Sturmian bounds for Be₂HeH₄¹³⁺ as a piece of the face-centred cubic lattice

Nuclei 1–7, of charges 4, 1, 1, 2, 1, 4, 1, are fixed at (0,1,1), (1,0,1), (1,1,0), (1,2,1), (2,2,0), (2,3,1) and (3,2,1), in units of 0.6/√2. An electron in ℝ³, at distances r₁, …, r₇ from them, has H = −½Δ − 4/r₁ − 1/r₂ − 1/r₃ − 2/r₄ − 1/r₅ − 4/r₆ − 1/r₇ in atomic units. We enclose its ground energy E.

Bounds are rounded outwards (lower ones down, upper ones up), and the ratios Mv/v up for E's lower bound and down for its upper one. Gaps and percentages of −E come from the printed bounds.

The point group Cs makes the sites within {1,6}, {2,7} and {3,5} equivalent. The table gives the distances Rᵢⱼ, the potential of the other charges Zⱼ, and ⟨H⟩ (rounded up) in each nucleus's own 1s orbital. Distances, overlaps and matrices are shown rounded, but used unrounded.
site | to 1 | to 2 | to 3 | to 4 | to 5 | to 6 | to 7 | Σ Zⱼ/Rᵢⱼ | 1s energy
1 | 0 | 0.6 | 0.6 | 0.6 | 1.04 | 1.2 | 1.34 | 11.7 | −19.5
2 | 0.6 | 0 | 0.6 | 0.849 | 1.04 | 1.34 | 1.2 | 15.5 | −10.2
3 | 0.6 | 0.6 | 0 | 0.6 | 0.6 | 1.04 | 1.04 | 18.1 | −10.9
4 | 0.6 | 0.849 | 0.6 | 0 | 0.6 | 0.6 | 0.849 | 19.0 | −17.4
Site 1 gives E ≤ −19.5, and merging all 14 units of charge gives E ≥ −98.

In the inner product of −½Δ + k²/2, k/rᵢ = Σₙ Pᵢₙ/n, where Pᵢₙ projects on the n² Sturmians of shell n about site i (hydrogen orbitals, all with exponent k). So H ≥ −k²/2 exactly when K = Σ ZᵢPᵢₙ/n is at most k (Birman–Schwinger). Past shell N, replacing 1/n by 1/(N+1) raises K and gives a lower bound on E, while replacing it by 0 gives an upper bound. As Σₙ Pᵢₙ = 1, either leaves a finite matrix.

For N = 1, K ≤ 7 + ½Σ ZᵢPᵢ₁, and that sum's nonzero eigenvalues are those of Mᵢⱼ = S(Rᵢⱼ)Zⱼ, with the overlap S(R) = (1+kR)e^(−kR). For a positive v, the top one lies between the least and greatest (Mv)ᵢ/vᵢ (Collatz–Wielandt). At k = 9.1, S(0.6) = 0.027, S(0.849) = 0.0039, S(1.04) = 0.00082 and the rest are under 0.0005. Here are M, with its columns summed over equivalent sites, and a v:
M | 1,6 | 2,7 | 3,5 | 4 | v | Mv/v
1 | 4.001 | 0.028 | 0.028 | 0.055 | 1 | 4.112
2 | 0.110 | 1.000 | 0.028 | 0.008 | 1 | 1.147
3 | 0.113 | 0.028 | 1.027 | 0.055 | 1 | 1.224
4 | 0.220 | 0.008 | 0.055 | 2 | 1 | 2.283
So K ≤ 7 + 4.112/2 ≤ 9.1, and E ≥ −41.405.
For the upper bound, K ≥ Σ ZᵢPᵢ₁. At k = 4.6, S(0.6) = 0.238, S(0.849) = 0.099, S(1.04) = 0.049, S(1.2) = 0.026 and S(1.34) = 0.015. Here are M, with its columns summed over equivalent sites, and a v:
M | 1,6 | 2,7 | 3,5 | 4 | v | Mv/v
1 | 4.104 | 0.253 | 0.286 | 0.476 | 3 | 4.601
2 | 1.012 | 1.026 | 0.286 | 0.198 | 1 | 4.743
3 | 1.146 | 0.286 | 1.238 | 0.476 | 1 | 5.914
4 | 1.904 | 0.198 | 0.476 | 2 | 2 | 5.192
So K reaches 4.601 ≥ 4.6, and E ≤ −10.58.

More shells, with k tuned, give these bounds in interval arithmetic. Only functions invariant under Cs are needed, as the ground state is positive.
N | functions | tail 14/(N+1) | lower | upper | gap/(−E) | time
1 | 4 | 7 | −40.6 | −10.9 | 139% | 20 ms
2 | 19 | 14/3 | −27.6 | −14.8 | 60% | 10 ms
3 | 52 | 7/2 | −23.6 | −18.3 | 25% | 20 ms
4 | 110 | 14/5 | −22.3 | −20.1 | 10% | 30 ms
6 | 329 | 2 | −21.68 | −21.10 | 2.7% | 0.1 s
8 | 732 | 14/9 | −21.55 | −21.29 | 1.2% | 0.4 s
11 | 1804 | 7/6 | −21.50 | −21.38 | 0.56% | 3.0 s
From N = 6 to 11 the gap falls like N^−2.6. The upper bound passes site 1's −19.5 by N = 4. An uncertified Ritz calculation in 382 Gaussians gives −21.45.

A cut only misprices the weight beyond it. Here, uncertified, are the N = 11 trial state's weights ⟨Pᵢₙ⟩ in percent, the Gaussians' ⟨1/rᵢ⟩ = −∂E/∂Zᵢ, and the same derivative of the N = 2 lower bound.
site | n=1 | 2 | 3 | 4 | 5 | n>5 | ⟨1/rᵢ⟩ | at N=2
1 | 27.7 | 18.9 | 17.6 | 15.0 | 9.8 | 11.0 | 2.16 | 4.55
2 | 2.4 | 14.0 | 28.8 | 23.2 | 13.0 | 18.6 | 1.27 | 2.37
3 | 7.4 | 26.8 | 33.2 | 15.9 | 8.0 | 8.7 | 1.63 | 2.40
4 | 31.8 | 33.4 | 23.8 | 4.3 | 3.4 | 3.3 | 2.47 | 2.58
So ⟨−½Δ⟩ ≈ −21.45 + 8×2.16 + 2×1.27 + 2×1.63 + 2×2.47 ≈ 6.6. Cutting only some sites from 8 shells to 2 drops the lower bound from −21.55 to −23.86 for {1,6} (11% of −E), −22.29 for {2,7} (3.5%), −22.03 for {3,5} (2.2%) and −21.76 for {4} (0.98%).

Multiplying every length by t, at N = 8, with the nuclear repulsion U ≥ 99.46/t:
t | E | gap/(−E) | E + U at least
0.25 | [−51.414, −51.364] | 0.097% | 346
0.5 | [−34.330, −34.244] | 0.25% | 164
0.75 | [−26.24, −26.08] | 0.61% | 106
1 | [−21.55, −21.29] | 1.2% | 77.9
1.25 | [−18.60, −18.15] | 2.5% | 60.9
1.5 | [−16.70, −15.95] | 4.7% | 49.6
2 | [−14.8, −13.0] | 14% | 34.9
E rises with t (Lieb–Simon), so each row's lower bound holds out to the next, starting from −98 at t = 0. That keeps E + U above Be³⁺'s −8 for all t ≤ 2.